Sharing out the kinetic energy in He₂H₈¹¹⁺ as a piece of the honeycomb lattice

Nuclei 1–10, of charges 1, 1, 1, 1, 2, 2, 1, 1, 1, 1, are fixed in the xy plane at (0,0), (0,2), (2,0), (2,2), (3,1), (5,1), (6,0), (6,2), (8,0) and (8,2), with x in units of 0.25 and y in units of 0.25√3. An electron in ℝ³, at distances r₁, …, r₁₀ from them, has H = −½Δ − 1/r₁ − 1/r₂ − 1/r₃ − 1/r₄ − 2/r₅ − 2/r₆ − 1/r₇ − 1/r₈ − 1/r₉ − 1/r₁₀ in atomic units. How well do fragments of fewer than 10 nuclei bound its ground energy E from below?

Bounds are rounded outwards (lower ones down, upper ones up). Gaps, and the percentages of them closed, come from the printed bounds.

The point group D₂h makes the sites within {1,2,9,10}, {3,4,7,8} and {5,6} equivalent. The distances are
site | to 1,2,9,10 | to 3,4,7,8 | to 5,6
1 | 0.866, 2, 2.18 | 0.5, 1, 1.5, 1.73 | 0.866, 1.32
3 | 0.5, 1, 1.5, 1.73 | 0.866, 1, 1.32 | 0.5, 0.866
5 | 0.866 (×2), 1.32 (×2) | 0.5 (×2), 0.866 (×2) | 0.5

If H is an average of Hamiltonians with charges on fewer sites, E is at least the average of their ground energies, since H's ground state is a trial state for each of these fragments. If each fragment's weight is shared among its images under D₂h, it's enough to match the total charges 4 on {1,2,9,10}, 4 on {3,4,7,8} and 4 on {5,6}. Single atoms do best with charge 12 each and the weights 1/3, 1/3 and 1/3, which gives E ≥ −72. For more sites, a search with linear programs picks weights, and charges in steps of 0.5. Beyond pairs it skips some sets of sites, favouring the most spread out. Pairs are certified in spheroidal coordinates, larger fragments by Birman–Schwinger.

With nearest-neighbour pairs:
−½Δ − 6/r₁ − 6/r₃ (sites 0.5 apart) ≥ −32.80, weight 2/3
−½Δ − 6/r₅ − 6/r₆ (sites 0.5 apart) ≥ −32.80, weight 1/3
The charges add up: (2/3)(6) = 4 on {1,2,9,10}; (2/3)(6) = 4 on {3,4,7,8}; (1/3)(12) = 4 on {5,6}. So E ≥ −(2/3)(32.80) − (1/3)(32.80) ≥ −32.80.

With all pairs:
−½Δ − 6/r₁ − 6/r₆ (sites 1.32 apart) ≥ −22.64, weight 2/3
−½Δ − 6/r₃ − 6/r₈ (sites 1.32 apart) ≥ −22.64, weight 1/3
The charges add up: (2/3)(6) = 4 on {1,2,9,10}; (1/3)(12) = 4 on {3,4,7,8}; (2/3)(6) = 4 on {5,6}. So E ≥ −(2/3)(22.64) − (1/3)(22.64) ≥ −22.64.

With triples:
−½Δ − 4/r₁ − 4/r₄ − 4.5/r₇ (sites 1, 1.5, 1.32 apart) ≥ −16.35, weight 60/137
−½Δ − 4.5/r₁ − 3/r₅ − 4/r₆ (sites 0.866, 1.32, 0.5 apart) ≥ −18.79, weight 59/137
−½Δ − 5/r₁ − 3.5/r₅ − 4/r₆ ≥ −21.00, weight 17/274
−½Δ − 4/r₃ − 3/r₅ − 4.5/r₆ (sites 0.5, 0.866, 0.5 apart) ≥ −22.81, weight 19/274
The charges add up: (60/137)(4) + (59/137)(4.5) + (17/274)(5) = 4 on {1,2,9,10}; (60/137)(8.5) + (19/274)(4) = 4 on {3,4,7,8}; (59/137)(7) + (17/274)(7.5) + (19/274)(7.5) = 4 on {5,6}. So E ≥ −(60/137)(16.35) − (59/137)(18.79) − (17/274)(21.00) − (19/274)(22.81) ≥ −18.14.

With quadruples:
−½Δ − 3/r₁ − 3/r₄ − 3/r₆ − 2.5/r₉ (sites 1, 1.32, 2, 0.866, 1.73, 0.866 apart) ≥ −13.75, weight 19/44
−½Δ − 3.5/r₁ − 3.5/r₄ − 3.5/r₆ − 3/r₉ ≥ −16.96, weight 1/11
−½Δ − 3/r₁ − 3.5/r₄ − 3.5/r₇ − 3.5/r₁₀ (sites 1, 1.5, 2.18, 1.32, 1.5, 1 apart) ≥ −15.08, weight 7/44
−½Δ − 4/r₃ − 3/r₅ − 4.5/r₆ (sites 0.5, 0.866, 0.5 apart) ≥ −22.81, weight 7/22
The charges add up: (19/44)(5.5) + (1/11)(6.5) + (7/44)(6.5) = 4 on {1,2,9,10}; (19/44)(3) + (1/11)(3.5) + (7/44)(7) + (7/22)(4) = 4 on {3,4,7,8}; (19/44)(3) + (1/11)(3.5) + (7/22)(7.5) = 4 on {5,6}. So E ≥ −(19/44)(13.75) − (1/11)(16.96) − (7/44)(15.08) − (7/22)(22.81) ≥ −17.14.

All 10 nuclei together, with 13 Sturmian shells each, give −15.503 ≤ E ≤ −15.487 in 3.0 s. Gaps are measured from −15.487.
fragments | site sets tried | lower | gap/(−E) | previous gap closed | added time
atoms | 3 | −72 | 365% | – | –
nearest-neighbour pairs | 3 | −32.80 | 112% | 69% | 0.4 s
all pairs | 15 | −22.64 | 46% | 59% | 0.6 s
triples | 12 | −18.14 | 17% | 63% | 22 s
quadruples | 11 | −17.14 | 11% | 38% | 50 s

By weight, the chosen pairs are 1.32 apart, against 1.11 over all 45 pairs. Searching again without one pair and its equivalents takes −22.64 to −24.06 for {1,6} and −23.24 for {3,8}. The pair bound lets each fragment choose its own state, with these uncertified moments:
state | ⟨−½Δ⟩ | ⟨1/r⟩ at 1,2,9,10 | ⟨1/r⟩ at 3,4,7,8 | ⟨1/r⟩ at 5,6
{1,6}, charges 6, 6 | 17.5 | 3.34 | – | 3.34
{3,8}, charges 6, 6 | 17.5 | – | 3.34 | –
all 10 | 4.6 | 0.952 | 1.51 | 2.56
On average they pay 17.5 of kinetic energy for 40.1 of attraction, where the real state pays 4.6 for 20.1.